A wire network of seven cells at flux 1/2 per square

· 1 2 3 4
5 1 2 6 ·
1 1 2 2 ·
7 · 2 · ·

Equal digits mark the unit squares of one cell, and thin wires follow the cells' outlines. With f = 1/2 flux quanta per square, bound the lowest eigenvalue λ of (−i d/ds − a)², where a is the vector potential along a wire and junctions are Kirchhoff. In a superconductor, λ sets the Little–Parks shift of Tc.

Bounds are rounded outwards (lower ones down, upper ones up). Percentages come from the printed bounds.

From the picture's lower left corner, the junctions are at A(2, 4), B(3, 4), C(4, 4), D(1, 3), E(3, 3), F(4, 3), G(0, 2), H(4, 2), I(0, 1), J(1, 1), K(2, 1). A ring of length P whose flux is δ from an integer costs at least (2πδ/P)². Share out each wire's kinetic energy among rings:

cells enclosed | wires | P | flux | level | share | share×level ≥
3 | BC BE CF EF | 4 | 1/2 | π²/16 | 1/4 | 0.1542
4 | CF CF′ | 4 | 1/2 | π²/16 | 1/4 | 0.1542
5 | DG DG′ | 4 | 1/2 | π²/16 | 1/4 | 0.1542
6 | EF EH FH | 4 | 1/2 | π²/16 | 1/4 | 0.1542
7 | IJ IJ′ | 4 | 1/2 | π²/16 | 1/4 | 0.1542
1, 2 | AB AD BE DG EH GI HK IJ JK | 16 | 9/2 | π²/256 | 1/4 | 0.0096
1, 5 | AD AK DG′ GI IJ JK | 10 | 5/2 | π²/100 | 1/4 | 0.0246
1, 7 | AD AK DG GI IJ′ JK | 12 | 5/2 | π²/144 | 1/4 | 0.0171
2, 3, 6 | AB AK BC CF FH HK | 12 | 7/2 | π²/144 | 1/2 | 0.0342
1, 2, 5, 6 | AB AD BE DG′ EF FH GI HK IJ JK | 16 | 11/2 | π²/256 | 1/4 | 0.0096

No wire's shares may exceed 1 in all, and each wire collects share×level from every ring through it. The phase θ is for later.

wire | cells beside it | ℓ | θ = 2πf∫x dy | share used | cost per probability
AB | 2 | 1 | 0 | 1 | 0.0096 + 0.0342 + 0.0096 = 0.0534
AD | 1 | 2 | −π | 1 | 0.0096 + 0.0246 + 0.0171 + 0.0096 = 0.0609
AK | 1, 2 | 3 | −6π | 1 | 0.0246 + 0.0171 + 0.0342 = 0.0759
BC | 3 | 1 | 0 | 3/4 | 0.1542 + 0.0342 = 0.1884
BE | 2, 3 | 1 | −3π | 3/4 | 0.1542 + 0.0096 + 0.0096 = 0.1734
CF | 3, 4 | 1 | −4π | 1 | 0.1542 + 0.1542 + 0.0342 = 0.3426
CF′ | 4 | 3 | −5π | 1/4 | 0.1542
DG | 1, 5 | 2 | −π | 3/4 | 0.1542 + 0.0096 + 0.0171 = 0.1809
DG′ | 5 | 2 | 0 | 3/4 | 0.1542 + 0.0246 + 0.0096 = 0.1884
EF | 3, 6 | 1 | 0 | 3/4 | 0.1542 + 0.1542 + 0.0096 = 0.3180
EH | 2, 6 | 2 | −3π | 1/2 | 0.1542 + 0.0096 = 0.1638
FH | 6 | 1 | −4π | 1 | 0.1542 + 0.0342 + 0.0096 = 0.1980
GI | 1 | 1 | 0 | 1 | 0.0096 + 0.0246 + 0.0171 + 0.0096 = 0.0609
HK | 2 | 5 | −5π | 1 | 0.0096 + 0.0342 + 0.0096 = 0.0534
IJ | 1, 7 | 1 | 0 | 1 | 0.1542 + 0.0096 + 0.0246 + 0.0096 = 0.1980
IJ′ | 7 | 3 | π | 1/2 | 0.1542 + 0.0171 = 0.1713
JK | 1 | 1 | 0 | 1 | 0.0096 + 0.0246 + 0.0171 + 0.0096 = 0.0609

The cheapest wire bounds the whole, so λ ≥ 0.0534, set by AB and HK. From above, London's trial state has constant modulus. If its phase winds (2, 2, 0, 1, 1, 1, 0) times around the cells, its loop currents 2πj obey Kirchhoff's equations, with lengths as resistances and winding − flux as the source:

10j₁ − 3j₂ − 2j₅ − j₇ = 2 − 2
−3j₁ + 12j₂ − j₃ − 2j₆ = 2 − 5/2
−j₂ + 4j₃ − j₄ − j₆ = −1/2
−j₃ + 4j₄ = 1 − 1/2
−2j₁ + 4j₅ = 1 − 1/2
−2j₂ − j₃ + 4j₆ = 1 − 1/2
−j₁ + 4j₇ = −1/2

Thus j ≈ (0.00273, −0.03369, −0.08587, 0.10353, 0.12637, 0.08669, −0.12432), and Σj×(right side) ≈ 0.2802. Times 4π², over the total length 31, this gives λ ≤ 0.3569. The windings (2, 2, 0, 1, 0, 1, 1) give the next-lowest value, 0.3653.

Solving on each wire gives an exact count. The levels below k² number Σ⌊kℓ/π⌋ plus the negative pivots of the Hermitian matrix with diagonal Σ cot kℓ and off-diagonals −Σexp(iθ)/sin kℓ.

Here every kℓ is below π, so only the pivots count.

k | pivots, A to K | count
0.3842 | 3.95, 5.62, 4.12, 2.36, 4.17, 6.15, 4.54, 2.04, 3.82, 4.74, 0.0014 | 0
0.3843 | 3.95, 5.62, 4.12, 2.36, 4.17, 6.15, 4.54, 2.04, 3.82, 4.74, −0.00067 | 1

The count gives 0.147609 ≤ λ ≤ 0.147687. The rings reach 36% of that upper bound, and London's exceeds it by 142%.

The three methods at this and other fields:

flux f | rings' bound, best shares | λ | London's bound | windings
1/16 | 0.0192 | 0.0444 to 0.0445 | 0.0533 | (0, 0, 0, 0, 0, 0, 0)
1/8 | 0.0385 | 0.0685 to 0.0686 | 0.0756 | (1, 1, 0, 0, 0, 0, 0)
3/16 | 0.0242 | 0.0613 to 0.0614 | 0.0771 | (1, 1, 0, 0, 0, 0, 0)
1/4 | 0.0521 | 0.101 to 0.102 | 0.158 | (1, 2, 0, 0, 0, 0, 0)
3/8 | 0.0364 | 0.130 to 0.131 | 0.262 | (2, 2, 1, 0, 0, 0, 0)
1/2 | 0.0562 | 0.147609 to 0.147687 | 0.357 | (2, 2, 0, 1, 1, 1, 0)